Temple and Schur bounds for Ni₃Cu₂ as a cubane with a dangling site

Sites 1, 4, 5 are Ni²⁺ (s = 1); sites 2, 3 are Cu²⁺ (s = 1/2). H = Σ J Sᵢ·Sⱼ over 7 bonds (model values, cm⁻¹):
J = 25 on 1–2
J = 20 on 1–3, 2–4
J = 18 on 3–4
J = 10 on 2–3
J = −4 on 1–4, 4–5
Bound E(S), the lowest energy of total spin S, and find the ground state's spin.

Bounds are rounded outwards (lower ones down, upper ones up), and the squared elements w and the terms of Schur's sum are rounded up. Errors and differences come from the printed numbers.

With S(…) summing spins, H is H₀ = −4 S₁·S₄ + 10 S₂·S₃ + 20 S(1,4)·S(2,3) plus V = 5 S₁·S₂ − 2 S₃·S₄ − 4 S₄·S₅. If S(1,4), S(2,3) and S(1,2,3,4) have spins a, b and c, H₀ has Kambe's levels ε = −12 a(a+1) − 5 b(b+1) + 10 c(c+1) + 0.5. Piece by piece,
  5 S₁·S₂ ≥ −5×(1/2)×(1 + 1) = −5
  −2 S₃·S₄ ≥ −2×(1/2)×1 = −1
  −4 S₄·S₅ ≥ −4×1×1 = −4
So V ≥ −5 − 1 − 4 = −10.

By Weyl, a sector's nth level is at least its nth ε − 10; ρ is this bound for n = 2. Its first Kambe state has ⟨H⟩ = η ≥ E, where each bond of V adds J × projection factors × the dot product of the groups it joins. V's squared elements w to other states follow from 6j symbols, and only nonzero ones are listed. Temple gives E ≥ η − Σw/(ρ − η) if η < ρ. The Schur complement gives E ≥ L if L < ρ and Σ w/(ε − 10 − L) ≤ η − L.

S = 2, 8 multiplets: (a, b, c) = (2, 1, 1) at ε = −61.5, (2, 1, 2) at −21.5, (1, 1, 1) at −13.5, (2, 0, 2) at −11.5, …
  η = −61.5 + 5×(1/2)×(1/2)×(−3) − 2×(1/2)×(1/2)×(−3) − 4×(3/4) = −66.75, and ρ = −31.5.
  To (2, 1, 2) at −21.5: w = 4²×27/80 = 5.4
  To (1, 1, 1) at −13.5: w = (5 + 2 + 4)²×5/48 < 12.61
  To (1, 0, 1) at −3.5: w = (5 − 2)²×5/24 = 1.875
  To (1, 1, 2) at 26.5: w = 4²×1/80 = 0.2
  Temple: E ≥ −66.75 − 20.085/35.25 ≥ −67.320.
  Schur: L = −67.227 works, as 5.4/35.727 + 12.61/43.727 + 1.875/53.727 + 0.2/83.727 ≤ 0.1512 + 0.2884 + 0.0349 + 0.0024 = 0.4769 ≤ 0.477.

S = 1, 9 multiplets: (a, b, c) = (2, 1, 1) at ε = −61.5, (1, 1, 0) at −33.5, (2, 1, 2) at −21.5, (1, 1, 1) at −13.5, …
  η = −61.5 + 5×(1/2)×(1/2)×(−3) − 2×(1/2)×(1/2)×(−3) − 4×(3/4)×(−1) = −60.75, and ρ = −43.5.
  To (1, 1, 0) at −33.5: w = 4²×5/9 < 8.8889
  To (2, 1, 2) at −21.5: w = 4²×3/16 = 3
  To (1, 1, 1) at −13.5: w = (5 + 2 − 4)²×5/48 = 0.9375
  To (1, 0, 1) at −3.5: w = (5 − 2)²×5/24 = 1.875
  To (1, 1, 2) at 26.5: w = 4²×1/144 < 0.11112
  Temple: E ≥ −60.75 − 14.81252/17.25 ≥ −61.609.
  Schur: L = −61.412 works, as 8.8889/17.912 + 3/29.912 + 0.9375/37.912 + 1.875/47.912 + 0.11112/77.912 ≤ 0.49626 + 0.1003 + 0.02473 + 0.03914 + 0.00143 = 0.66186 ≤ 0.662.

S = 0, 4 multiplets: (a, b, c) = (2, 1, 1) at ε = −61.5, (1, 1, 1) at −13.5, (1, 0, 1) at −3.5, (0, 1, 1) at 10.5.
  η = −61.5 + 5×(1/2)×(1/2)×(−3) − 2×(1/2)×(1/2)×(−3) − 4×(3/4)×(−2) = −57.75, and ρ = −23.5.
  To (1, 1, 1) at −13.5: w = (5 + 2 − 2×4)²×5/48 < 0.1042
  To (1, 0, 1) at −3.5: w = (5 − 2)²×5/24 = 1.875
  Temple: E ≥ −57.75 − 1.9792/34.25 ≥ −57.808.
  Schur: L = −57.796 works, as 0.1042/34.296 + 1.875/44.296 ≤ 0.0031 + 0.0424 = 0.0455 ≤ 0.046.

Diagonalization certifies −67.12123 ≤ E(2) ≤ −67.12122. Errors from that upper end, relative to η − E ≈ −66.75 + 67.12122 = 0.37122, with Schur and Ritz keeping the lowest Kambe states exactly:
  Weyl: ≥ −71.5 (1180%)
  Temple: ≥ −67.320 (54%)
  1 state: ≥ −67.227 (28%), ≤ −66.75 (100%)
  2 states: ≥ −67.172 (14%), ≤ −66.866 (69%)
  3 states: ≥ −67.1259 (1.3%), ≤ −67.089 (8.7%)
  5 states: ≥ −67.1225 (0.34%), ≤ −67.1147 (1.8%)
  7 states: ≥ −67.12123 (<0.01%), ≤ −67.12119 (<0.01%)
Second-order perturbation theory, −66.75 − 5.4/40 − 12.61/48 − 1.875/58 − 0.2/88 ≈ −67.182, is too low by 16% of η − E.

For other spins Weyl gives E(3) ≥ −31.5 from (2, 1, 2), E(4) ≥ 28.5 from (2, 1, 3). So S = 2 is lowest, by between −61.412 + 67.12122 = 5.70922 and −60.75 + 67.12123 = 6.37123 cm⁻¹.